One- and two-photon Jaynes–Cummings model with a Stark term: lowest level of a sector

A doublet (σz = ±1, σ₊ = σ₋† = |↑⟩⟨↓|) couples to an untruncated oscillator a. In units of a's quantum,
H = a†a + 1.5σz − 0.25σz a†a + 0.1(a²σ₊ + a†²σ₋) + 0.2(aσ₊ + a†σ₋).
Enclose the lowest energy E among the states that H connects to |1,↓⟩ (one quantum).

Bounds are rounded outwards (lower ones down, upper ones up). Gaps, misses and percentage errors come from the printed numbers.

a²σ₊ annihilates |1,↓⟩, and aσ₊ and a†²σ₋ alternately generate |1,↓⟩, |0,↑⟩, |2,↓⟩, |1,↑⟩, |3,↓⟩, …. In this chain d(n) = ⟨n|H|n⟩ and β(n) = ⟨n−1|H|n⟩², counting sites from 0.
|j+1,↓⟩: d(2j) = (j+1) − 1.5 + 0.25(j+1) = 1.25j − 0.25, β(2j) = 0.01j(j+1).
|j,↑⟩: d(2j+1) = j + 1.5 − 0.25j = 0.75j + 1.5, β(2j+1) = 0.04(j+1).
Thus d = −0.25, 1.5, 1, 2.25, 2.25, 3, 3.5, 3.75, … and β = 0, 0.04, 0.02, 0.08, 0.06, 0.12, 0.12, 0.16, ….

For any weight q > 0, a link can lower the energy by at most qψ(n)² + (β/q)ψ(n−1)², by a completed square. So H ≥ diag R, with R(n) = d(n) − q(n) − β(n+1)/q(n+1) and q(0) = 0. The weights q(2j) = 0.1(j+1) and q(2j+1) = 0.64(j+1) give, for n ≥ 1,
R(2j) = 1.25j − 0.25 − 0.1(j+1) − 0.0625 = 1.15j − 0.4125,
R(2j+1) = 0.75j + 1.5 − 0.64(j+1) − 0.1(j+1) = 0.01j + 0.76.
So R = −0.3125, 0.76, 0.7375, 0.77, 1.8875, … and E ≥ R(0) = −0.3125.

Now keep sites 0 to 3 exact. For the tail, q(2j) = 0.5(j+1) and q(2j+1) = 0.5(j+1) give, for n ≥ 1,
R(2j) = 1.25j − 0.25 − 0.5(j+1) − 0.08 = 0.75j − 0.83,
R(2j+1) = 0.75j + 1.5 − 0.5(j+1) − 0.02(j+1) = 0.23j + 0.98.
Beyond site 3, R(n) ≥ R(4) = 0.67 ≥ x = −0.2729, so there the pivots of H − x, eliminated inwards by p(n) = d(n) − x − β(n+1)/p(n+1), are at least q(n). From q(4) = 1.5, rounding down:
p(3): 2.5229 − 0.06/1.5 → 2.4829
p(2): 1.2729 − 0.08/2.4829 → 1.2406
p(1): 1.7729 − 0.02/1.2406 → 1.7567
p(0): 0.0229 − 0.04/1.7567 → 0.0001
All are positive, so E ≥ −0.2729. The state ψ = (50, −6, 1) has Σψ² = 2537 and Σdψ² = −625 + 54 + 1 = −570, and the links subtract 2(300√0.04 + 6√0.02) ≥ 121.69, so ⟨H⟩ ≤ (−570 − 121.69)/2537 ≤ −0.2726.

The coupling lowers the level by S = d(0) − E ≈ 0.0228. Each row is a separate certificate, whose pivots keep more digits than the worked ones.
last site kept | lower (pivots) | upper (chain cut there) | gap/S | time
1 | −0.27283 | −0.27256 | 0.012 | 3 ms
2 | −0.272779 | −0.272765 | 6.1e-4 | 3 ms
3 | −0.272770631 | −0.272770546 | 3.7e-6 | 4 ms

The bound −0.3125 misses by 174% of S, of which 35% is ⟨R⟩ − R(0) and 65% the dropped squares. Uncertified, ⟨a†a⟩ ≈ 0.987 and ⟨σz⟩ ≈ −0.974.

Second-order perturbation theory about site 0 gives −0.25 − 0.04/1.75 ≈ −0.27285714, which is too low by 0.38% of S. Fourth order adds (0.04/1.75²)(0.04/1.75 − 0.02/1.25) ≈ 0.00008956, and the sum, −0.27276758, is too high by 0.013% of S.

With the couplings scaled by λ, new round weights, and the miss and S taken from each row's upper bound:
λ | bound from the least R | E | its miss/S
0.25 | −0.25400 | [−0.25143, −0.25142] | 182%
0.5 | −0.26600 | [−0.25571, −0.25570] | 181%
1.5 | −0.3940 | [−0.3011, −0.3010] | 182%
2 | −0.5000 | [−0.3402, −0.3401] | 177%
3 | −0.850 | [−0.451, −0.450] | 200%